⁵³Ca in the f7/2–p3/2–p1/2–f5/2 shell model with a surface delta force, spin 5/2

⁵³Ca is modelled as 13 neutrons outside an inert ⁴⁰Ca core, in the finite basis of the orbits 0f7/2, 1p3/2, 1p1/2 and 0f5/2 at ε = 0, 2.1, 4 and 6.5 MeV. They interact only through the surface delta force −4πA δ(Ω₁₂), with all radial integrals set to 1 and A = 0.5 MeV. Bound E, the lowest of the 1,005 levels with spin I = 5/2.

Bounds are rounded outwards (lower ones down, upper ones up). Gaps come from the printed numbers, and each set of other percentages is rounded to sum to 100%, counting any unlisted rest.

Some diagonal elements of the interaction V, in MeV:
p3/2–p3/2, J = 0, 2: −1.00, −0.20
p3/2–p1/2, J = 1, 2: 0, −0.40
p3/2–f5/2, J = 1…4: 0, −0.17, 0, −0.57
p1/2–p1/2, J = 0: −0.50
p1/2–f5/2, J = 2, 3: −0.60, 0
f5/2–f5/2, J = 0, 2, 4: −1.50, −0.34, −0.14
Between J = 0 pairs in f7/2, p3/2, p1/2, f5/2, V ≈ [−2.00, −1.41, −1.00, −1.73; −1.41, −1.00, −0.71, −1.22; −1.00, −0.71, −0.50, −0.87; −1.73, −1.22, −0.87, −1.50].

Average over all determinants of (f7/2)⁸ (p3/2)⁴ (p1/2)¹. Pair counts times means of the unrounded V are 28·(−0.2857) for f7/2–f7/2, 32·(−0.2500) for f7/2–p3/2, 8·(−0.2500) for f7/2–p1/2, 6·(−0.3333) for p3/2–p3/2 and 4·(−0.2500) for p3/2–p1/2. With Σε = 12.4, this centroid, taken without regard to spin, is −8.60.

H is the sum over 78 pairs of V + (ε₁ + ε₂)/12, whose lowest eigenvalues are at least −4.579 (J = 0), −2.911 (J = 2), −1.553 (J = 4) and −0.424 (J = 6). So E ≥ 78·(−4.579) ≥ −357.17. By Sasaki's bound one pair state holds at most (13 − 1)/2 = 6 pairs, so filling the multiplets gives E ≥ 6·(−4.579) + 30·(−2.911) + 42·(−1.553) ≥ −180.03.

Minimizing ⟨H⟩ over two-body density matrices that obey necessary conditions gives a lower bound. Coupled to good angular momentum, the matrix has 94 entries, with ⟨I²⟩ = 35/4 (which fixes the spin only on average). D, Q and G require ⟨O†O⟩ ≥ 0 for O = aa, a†a† and a†a, and T1 and T2 require ⟨O†O + OO†⟩ ≥ 0 for a†a†a† and a†a†a, in blocks labelled by the rank of O. Where a row's optimum clearly violates a block not yet imposed, one is named.
conditions | blocks, largest size | E ≥ | gap | violated eigenvalue | time
D | 7, 8 | −203.20 | 3913% | G(1): −8.3 | 40 ms
DQ | 14, 8 | −52.28 | 895% | G(1): −2.5 | 60 ms
DG | 15, 13 | −10.83 | 66% | Q(0): −0.22 | 0.1 s
DQG | 22, 13 | −10.11 | 52% | T2(1/2): −0.046 | 0.1 s
+T1 | 31, 28 | −9.97 | 49% | T2(1/2): −0.028 | 0.4 s
+T2 | 41, 89 | −9.51 | 40% | – | 3 s
From above, diagonalization (6,352 states, 0.7 s) gives −7.53. So −9.51 ≤ E ≤ −7.53 MeV, with the lower bound from the +T2 row, whose own certificate isn't printed. Gaps to that upper bound are shares of 5.00 MeV, the depth of V's lowest eigenvalue.

In the trial state, the DQG certificate's squares make up its gap of 2.58 MeV (G 88%, Q 9%, D 3%). Of its 8 G blocks, these matter most. Listed, from unrounded values, are the lowest eigenvalue at the DQ optimum, the MeV lost if the block is dropped, its squares' value in the trial state, and the main transitions in its leading square.
block | eigenvalue | loss | value | transitions
(1) | −2.47 | 3.3 | 0.58 | 63% f5/2→f7/2, 12% f5/2→f5/2, 10% f7/2→f7/2
(3) | −1.78 | 1.3 | 1.08 | 52% f7/2→f7/2, 16% p3/2→f7/2, 10% f7/2→p3/2
(2) | −1.78 | 0.65 | 0.46 | 43% f5/2→f7/2, 21% f5/2→p3/2, 15% p3/2→f7/2
(4) | −1.27 | 0.26 | 0.14 | 62% f5/2→f7/2, 22% f5/2→p3/2, 10% p1/2→f7/2

The orbits' occupations (uncertified), and the number of pairs in the fullest J = 0 state:
optimum | f7/2 | p3/2 | p1/2 | f5/2 | pairs
DQ | 6.01 | 2.98 | 1.01 | 3.00 | 13.59
DQG | 7.68 | 3.76 | 1.13 | 0.44 | 1.10
+T1 | 7.69 | 3.76 | 1.11 | 0.45 | 1.13
+T2 | 7.70 | 3.72 | 1.12 | 0.47 | 1.13
diagonalization | 7.83 | 3.78 | 0.23 | 1.16 | 1.14

With ⟨H⟩ ≤ −7.53 added, the last rung proves that the lowest state has, on average, 6.80 to 8.00 nucleons in f7/2, 2.52 to 4.00 in p3/2, 0.03 to 2.00 in p1/2 and 0.03 to 1.76 in f5/2.